Charge transfer with six strictly correlated electrons on 8 sites of a simple cubic lattice

A finite lattice model has six electrons, at most two per site. The sites are A (0,0,0), B (0,0,1), C (4,0,0), D (3,0,1), E (4,0,1), F (3,1,1), G (4,1,1), H (4,0,2). The screened pair energy 100 exp(−r/5)/r is rounded to w = 82, 53, 41, 34, 18, 17, 16, 11, 11, 10, 9 at squared distances r² = 1, 2, 3, 4, 9, 10, 11, 16, 17, 18, 20. A pair on one site has w = 250. For 0 ≤ x ≤ 1 the mean occupations are ρ = A x, B x, C 0.7, D 1.6 − x, E 0.9, F 1.4 − x, G 0.8, H 0.6. A plan is a mixture of configurations (lists of occupied sites) with these means, and V(x) is the least mean repulsion of any plan.

The pair energies are
    A   B   C   D   E   F   G   H
A 250  82  11  17  11  16  10   9
B     250  11  18  11  17  11  11
C         250  53  82  41  53  34
D             250  82  82  53  53
E                 250  53  82  82
F                     250  82  41
G                         250  53
H                             250

Lower bounds. For a potential u on the sites, let c be the least of repulsion minus summed u over the 784 configurations. Averaging over a plan gives V(x) ≥ c + Σ u_i ρ_i(x), a line of slope u_A + u_B − u_D − u_F. Each u below is optimal at the stated x, and a configuration that attains c is in brackets.
1. At x = 0, u = (0, 4, 211, 468, 358, 456, 312, 211) has c = 972 − 2062 = −1090 (ADDEFG) and Σuρ = 2233.3 − 920x, so V ≥ 1143.3 − 920x.
2. At x = 1, u = (0, 4, 93, 147, 199, 133, 152, 91) has c = 587 − 595 = −8 (ABCDEG) and Σuρ = 841.8 − 276x, so V ≥ 833.8 − 276x.
3. Lines 1 and 2 cross at x ≈ 0.48, where u = (0, 4, 200, 445, 335, 264, 259, 199) has c = 772 − 1548 = −776 (ACDDGH) and Σuρ = 1849.7 − 705x, so V ≥ 1073.7 − 705x.
4. Lines 1 and 3 cross at x ≈ 0.32, where u = (0, 4, 200, 445, 335, 403, 259, 199) has c = 667 − 1582 = −915 (ACDEFH) and Σuρ = 2044.3 − 844x, so V ≥ 1129.3 − 844x.
5. Lines 2 and 3 cross at x ≈ 0.56, where u = (0, 4, 104, 309, 222, 145, 163, 103) has c = 627 − 843 = −216 (ABDEFG) and Σuρ = 1162.2 − 450x, so V ≥ 946.2 − 450x.
6. Lines 1 and 4 cross at x ≈ 0.18, where u = (0, 4, 211, 456, 346, 444, 300, 199) has c = 972 − 2002 = −1030 (ADDEFG) and Σuρ = 2169.7 − 896x, so V ≥ 1139.7 − 896x.
7. Lines 2 and 5 cross at x ≈ 0.65, where u = (0, 4, 104, 170, 222, 145, 163, 103) has c = 627 − 704 = −77 (ABDEFG) and Σuρ = 939.8 − 311x, so V ≥ 862.8 − 311x.
8. Lines 2 and 7 cross at x ≈ 0.83, where u = (0, 4, 99, 159, 211, 139, 152, 97) has c = 587 − 625 = −38 (ABCDEG) and Σuρ = 888 − 294x, so V ≥ 850 − 294x.
9. Lines 7 and 8 cross at x ≈ 0.75, where u = (0, 4, 104, 169, 221, 144, 162, 102) has c = 587 − 660 = −73 (ABCDEG) and Σuρ = 934.5 − 309x, so V ≥ 861.5 − 309x.

Upper bounds. At both ends, and wherever the highest line changes, a plan attains it:
x = 0: 0.4 CDDEFG + 0.2 CDEFFH + 0.2 DEFFGH + 0.1 CDDFGH + 0.1 DDEFGH costs 0.4·1183 + 0.2·1070 + 0.2·1171 + 0.1·1036 + 0.1·1183 = 1143.3.
Lines 1 and 6, x = 3.6/24 = 0.15: 0.3 CDEFGH + 0.2 CDEFFH + 0.15 ADDEFG + 0.15 BDDEFG + 0.1 CDDFGH + 0.05 CDDEFG + 0.05 CDEFFG costs 0.3·926 + 0.2·1070 + 0.15·972 + 0.15·976 + 0.1·1036 + 0.05·1183 + 0.05·1171 = 1005.3.
Lines 6 and 4, x = 10.4/52 = 0.2: 0.3 CDEFGH + 0.2 ADDEFG + 0.2 CDEFFH + 0.1 BCDEFG + 0.1 BDDEFG + 0.1 CDDFGH costs 0.3·926 + 0.2·972 + 0.2·1070 + 0.1·731 + 0.1·976 + 0.1·1036 = 960.5.
Lines 4 and 3, x = 55.6/139 = 0.4: 0.3 BCDEFG + 0.2 ACDEFH + 0.2 ADEFGH + 0.1 BDDEFG + 0.1 CDDFGH + 0.1 CDEFGH costs 0.3·731 + 0.2·667 + 0.2·726 + 0.1·976 + 0.1·1036 + 0.1·926 = 791.7.
Lines 3 and 5, x = 127.5/255 = 0.5: 0.4 BCDEFG + 0.3 ADEFGH + 0.1 ACDDGH + 0.1 ACDEFH + 0.1 BCDEFH costs 0.4·731 + 0.3·726 + 0.1·772 + 0.1·667 + 0.1·671 = 721.2.
Lines 5 and 7, x = 83.4/139 = 0.6: 0.4 BCDEFG + 0.2 ABDEGH + 0.2 ACDEFH + 0.1 ACDFGH + 0.1 ADEFGH costs 0.4·731 + 0.2·585 + 0.2·667 + 0.1·608 + 0.1·726 = 676.2.
Lines 7 and 9, x = 1.3/2 = 0.65: 0.35 BCDEFG + 0.25 ABDEGH + 0.2 ACDEFH + 0.1 ACDFGH + 0.05 ABDEFG + 0.05 ACEFGH costs 0.35·731 + 0.25·585 + 0.2·667 + 0.1·608 + 0.05·627 + 0.05·660 = 660.65.
Lines 9 and 8, x = 11.5/15 = 23/30: 7/30 ABCDEG + 0.2 BCDEFH + 1/6 ABDEFG + 2/15 ABDEGH + 2/15 ACEFGH + 0.1 ACDFGH + 1/30 BCEFGH costs (7/30)·587 + 0.2·671 + (1/6)·627 + (2/15)·585 + (2/15)·660 + 0.1·608 + (1/30)·664 = 624.6.
Lines 8 and 2, x = 16.2/18 = 0.9: 0.3 ABCDEG + 0.2 ABCEFH + 0.2 ABDEGH + 0.1 ABDEFG + 0.1 ACDFGH + 0.1 BCEFGH costs 0.3·587 + 0.2·512 + 0.2·585 + 0.1·627 + 0.1·608 + 0.1·664 = 585.4.
x = 1: 0.4 ABCDEG + 0.2 ABCEFH + 0.2 ABEFGH + 0.1 ABCDGH + 0.1 ABDEGH costs 0.4·587 + 0.2·512 + 0.2·571 + 0.1·479 + 0.1·585 = 557.8.
Mixing neighbouring plans attains it in between, so V is exact throughout. Its greatest sag below its end-to-end chord is 129.35, and relative to that the largest gap was 26% with 2 lines, 12% with 3 or 4, 4.9% with 5 or 6, 0.99% with 7 and 0.16% with 8.

At a kink two potentials are optimal, so their difference stops a combination of counts n from fluctuating:
x | slope | in every optimal plan
0.15 | −920 → −896 | n(ABC) = 1
0.2 | −896 → −844 | 11n(ABH) − 30n(FG) = −49
0.4 | −844 → −705 | n(F) = 1
0.5 | −705 → −450 | 96n(AB) − 17n(E) − 23n(F) − 40n(D) = 16, and also n(AB) = 1
0.6 | −450 → −311 | n(D) = 1
0.65 | −311 → −309 | n(ABC) = 2
23/30 | −309 → −294 | 2n(AB) + n(CFH) = 5
0.9 | −294 → −276 | n(ABG) − n(DE) = 1
For any bias b between −705 and −450, V(x) − bx is least at x = 0.5.